The one-dimensional soft-Coulomb model of H₃⁺

Two electrons on a continuous line repel by w(r) = 1/√(r² + 0.5625), in atomic units. Fixed nuclei of charges 1, 1 and 1 at x = −2.75, −0.25 and 2.75 attract each with v(x) = −1/√((x + 2.75)² + 0.5625) − 1/√((x + 0.25)² + 0.5625) − 1/√((x − 2.75)² + 0.5625). E is the lowest singlet, and E′ the lowest triplet. Nuclear repulsion is not included.

Bounds, including those on v, orbital energies and Onsager's cost, are rounded outwards (lower ones down, upper ones up). Gaps come from the printed numbers.

Cutting the line at ±9 with Neumann conditions can only lower E, and v ≥ −0.358 outside. With one or two electrons out there, their repulsion dropped and the rest bounded as below, the energy is at least −1.679 − 0.358 = −2.037 or −2 × 0.358 = −0.716. So a lower bound for |x| < 9 holds on the whole line, up to −2.037.

At the nuclei, v(−2.75) = −4/3 − 1/√6.8125 − 1/√30.8125 = −1.897, v(−0.25) = −1/√6.8125 − 4/3 − 1/√9.5625 = −2.040 and v(2.75) = −1/√30.8125 − 1/√9.5625 − 4/3 = −1.837. Inside the cuts, orbitals 1 to 4 have energies of at least −1.679, −1.427, −1.227, −0.780. Dropping w gives E ≥ −2 × 1.679 = −3.358.

Onsager: w is positive definite, so the two electrons with countercharges 0.5, 0.7 and 0.5 at −2.75, −0.25 and 2.75 have energy ≥ 0, self-terms included. In place of their repulsion, v becomes −0.5/√((x + 2.75)² + 0.5625) − 0.3/√((x + 0.25)² + 0.5625) − 0.5/√((x − 2.75)² + 0.5625), at a cost of ½(2 + 0.5² + 0.7² + 0.5²)w(0) + 0.35w(2.5) + 0.35w(3) + 0.25w(5.5) ≤ 2.286. The new levels inside the cuts give E ≥ −2 × 0.663 − 2.286 = −3.612, worse than dropping w.

A preliminary trial state gives E ≤ −2.82. Bazley's inequality w ≥ P[P(w + c)⁻¹P]⁻¹P − c holds for any projection P and shift c > 0. If P keeps the orbital products with energy under the cutoff −2.82 + c, all others stay at or above −2.82, and a finite matrix gives the bound. For the orbitals (1,1) alone, ⟨w⟩ ≈ 0.733 would become 1/0.7406 − 0.7 ≈ 0.650 at c = 0.7. The cutoff −2.12 keeps nine singlets and gives −2.828. The best trial state's main configurations in the first eight orbitals have these uncertified weights.
orbitals | energy | in that matrix's lowest state | in the best trial state
(1,1) | −2 × 1.679 = −3.358 | 0.5852 | 0.5794
(1,3) | −1.679 − 1.227 = −2.906 | 0.1860 | 0.1885
(2,2) | −2 × 1.427 = −2.854 | 0.1377 | 0.1396
(1,2) | −1.679 − 1.427 = −3.106 | 0.0883 | 0.0893
(2,3) | −1.427 − 1.227 = −2.654 | 0.0017 | 0.0017
(2,4) | −1.427 − 0.780 = −2.207 | 0.0005 | 0.0006
(3,3) | −2 × 1.227 = −2.454 | 0.0003 | 0.0004
all others | – | 0.0003 | 0.0005

Rayleigh–Ritz with walls at ±9 gives upper bounds, and gaps are relative to w's effect, 0.531.
c | cutoff | Neumann states | lower | upper | gap | time
0.7 | −2.12 | 9 | −2.8277 | −2.8262 | 0.28% | 30 ms
1.5 | −1.32 | 26 | −2.82720 | −2.82673 | 0.089% | 40 ms
3 | 0.18 | 68 | −2.82707 | −2.82695 | 0.023% | 40 ms
10 | 7.18 | 260 | −2.8270293 | −2.8270241 | 0.00098% | 0.12 s
At the fixed cutoff 0.18, c = 0.15 gives −2.827459, c = 1.5 gives −2.827140, c = 3 gives −2.827065 and c = 3.3 gives only the omitted states' 0.18 − 3.3 = −3.12. Altogether −2.8270293 ≤ E ≤ −2.8270241.

The same method encloses the other state.
state | bound without w (inside the cuts) | main orbitals and weight | lower | upper | minus E
lowest triplet | −3.106 | (1,2), 92% | −2.7951619 | −2.7951575 | [0.0318622, 0.0318718]

Moving the three nuclei gives:
spacings | nuclear repulsion | that plus E | E′ − E
1.5, 2 | w(1.5) + w(2) + w(3.5) = 1.3438 | [−2.07852, −2.07851] | [0.16032, 0.16034]
2, 2.5 | w(2) + w(2.5) + w(4.5) = 1.0705 | [−2.01302, −2.01301] | [0.07272, 0.07274]
2.5, 3 | w(2.5) + w(3) + w(5.5) = 0.88666229 | [−1.9403671, −1.9403618] | [0.0318622, 0.0318718]
3, 3.5 | w(3) + w(3.5) + w(6.5) = 0.7556 | [−1.87606, −1.87605] | [0.01348, 0.01350]
4, 4.5 | w(4) + w(4.5) + w(8.5) = 0.5821 | [−1.78528, −1.78526] | [0.00214, 0.00216]
The total rises at each step outwards.